Local energies of the spin-1 XX J₁–J₂ chain

Each site n ∈ ℤ has a spin Sₙ of length 1 (ħ = 1), and

H = Σₙ [SˣₙSˣₙ₊₁ + SʸₙSʸₙ₊₁ − 1.5 (SˣₙSˣₙ₊₂ + SʸₙSʸₙ₊₂)].

Bound the ground-state energy per site, e, by Barta's inequality with Jastrow functions.

Bounds are rounded outwards (lower ones down, upper ones and ⟨H⟩ up), but a fraction's decimal after ≈ is rounded to the nearest. Gaps come from the printed bounds.

Turning S₁, S₃, … by π about z leaves no positive off-diagonal element. The ground state is then nonnegative, so for any ψ > 0, e is an average of the local energy Hψ/ψ per site over configurations, and at least its minimum. For spins of length s and z component m, put ψ = φ Π √binomial(2s, s + m). A step from m to m ± 1 then contributes s ∓ m in place of a square root. In patterns, +, 0 and − are m = 1, 0 and −1.

For φ = 1 the local energy is 0 on the repeated pattern +, −2.5 on 0, −1.75 on +0, −2 on +−, −10/3 on ++−, −3.25 on ++0− and −4 on ++−−, and a search of all patterns finds nothing lower than −4.

For φ = Πₙ u^((Sᶻₙ)²), lowering Sᶻₙ and raising Sᶻₙ₊₁ multiplies φ by u^(−2Sᶻₙ + 2Sᶻₙ₊₁ + 2); lowering Sᶻₙ and raising Sᶻₙ₊₂, by u^(−2Sᶻₙ + 2Sᶻₙ₊₂ + 2) (with the values before the move).

pattern | local energy | at u = 9/8
+ | 0 | 0.0000
0 | −2.5u² | −3.1641
+0 | −1 − 0.75u² | −1.9492
+− | −2u⁻² | −1.5802
++−− | −4u⁻² | −3.1605
+0−0 | −1 − 1.5u⁻² − 0.75u² | −3.1344

Each piece of the local energy depends on at most three consecutive spins, so a configuration is a path through overlapping words, and the lowest is a cycle. The table shows a few, including the lowest from a search of them all, the pattern 0, so e ≥ −405/128 ≈ −3.1641.

For φ = Πₙ u^(SᶻₙSᶻₙ₊₁) v^(SᶻₙSᶻₙ₊₂), lowering Sᶻₙ and raising Sᶻₙ₊₁ multiplies φ by u^(−Sᶻₙ₋₁ + Sᶻₙ − Sᶻₙ₊₁ + Sᶻₙ₊₂ − 1) v^(−Sᶻₙ₋₂ + Sᶻₙ₋₁ − Sᶻₙ₊₂ + Sᶻₙ₊₃); lowering Sᶻₙ and raising Sᶻₙ₊₂, by u^(−Sᶻₙ₋₁ + Sᶻₙ₊₃) v^(−Sᶻₙ₋₂ + Sᶻₙ − Sᶻₙ₊₂ + Sᶻₙ₊₄ − 1).

pattern | local energy | at u = 13/14, v = 8/9
+ | 0 | 0.0000
0 | −u⁻¹ − 1.5v⁻¹ | −2.7644
+0 | −0.75v⁻¹ − uv⁻² | −2.0190
+− | −2u³v⁻⁴ | −2.5650
++0−− | −0.6 − 0.4u⁻²v² − 0.6u⁻²v³ − 1.6u⁻¹v² | −2.8167
+0−+− | −0.4 − 0.6u²v⁻² − 1.4u²v⁻¹ − 0.4u³v⁻² | −2.81814
+0−+−0+− | −0.5 − 1.5u²v⁻¹ − u² | −2.8173

With words of seven spins, the search finds no cycle below the pattern +0−+−, so e ≥ −2.8182.

A matrix-product state of bond dimension 32 gives e ≤ −2.655. Each row below optimizes one factor for every product of z components of its type and of even degree. The factors printed above were simplified, so a row of the same type can do better. A gap is the distance to −2.655 as a fraction of |e| ≈ 2.655.

products | factors | e ≥ | gap | some lowest patterns | ⟨H⟩ in ψ | time
one site | 1 | −3.163 | 19% | 0, ++−− | −2.465 | 0.01 s
pairs, distance ≤ 1 | 2 | −3.124 | 18% | 0, ++−−, ++−0+−−+0− | −2.441 | 0.01 s
pairs, distance ≤ 2 | 3 | −2.797 | 5.3% | 0, ++0−−, ++−−0 | −2.584 | 0.02 s
pairs, distance ≤ 3 | 4 | −2.794 | 5.2% | 0, +0−, ++0−− | −2.588 | 0.1 s
degree ≤ 4, distance ≤ 2 | 8 | −2.792 | 5.2% | 0, ++−−, ++0−− | −2.579 | 0.06 s
degree ≤ 4, distance ≤ 3 | 17 | −2.783 | 4.8% | 0, +0−, ++0−− | −2.584 | 0.5 s

So local energies and that state give −2.783 ≤ e ≤ −2.655. The lower bound comes from the optimized factors of the row “degree ≤ 4, distance ≤ 3”, by a separate certificate that is not printed. For comparison, locally translation-invariant density matrices on five spins give e ≥ −2.792 (0.3 s).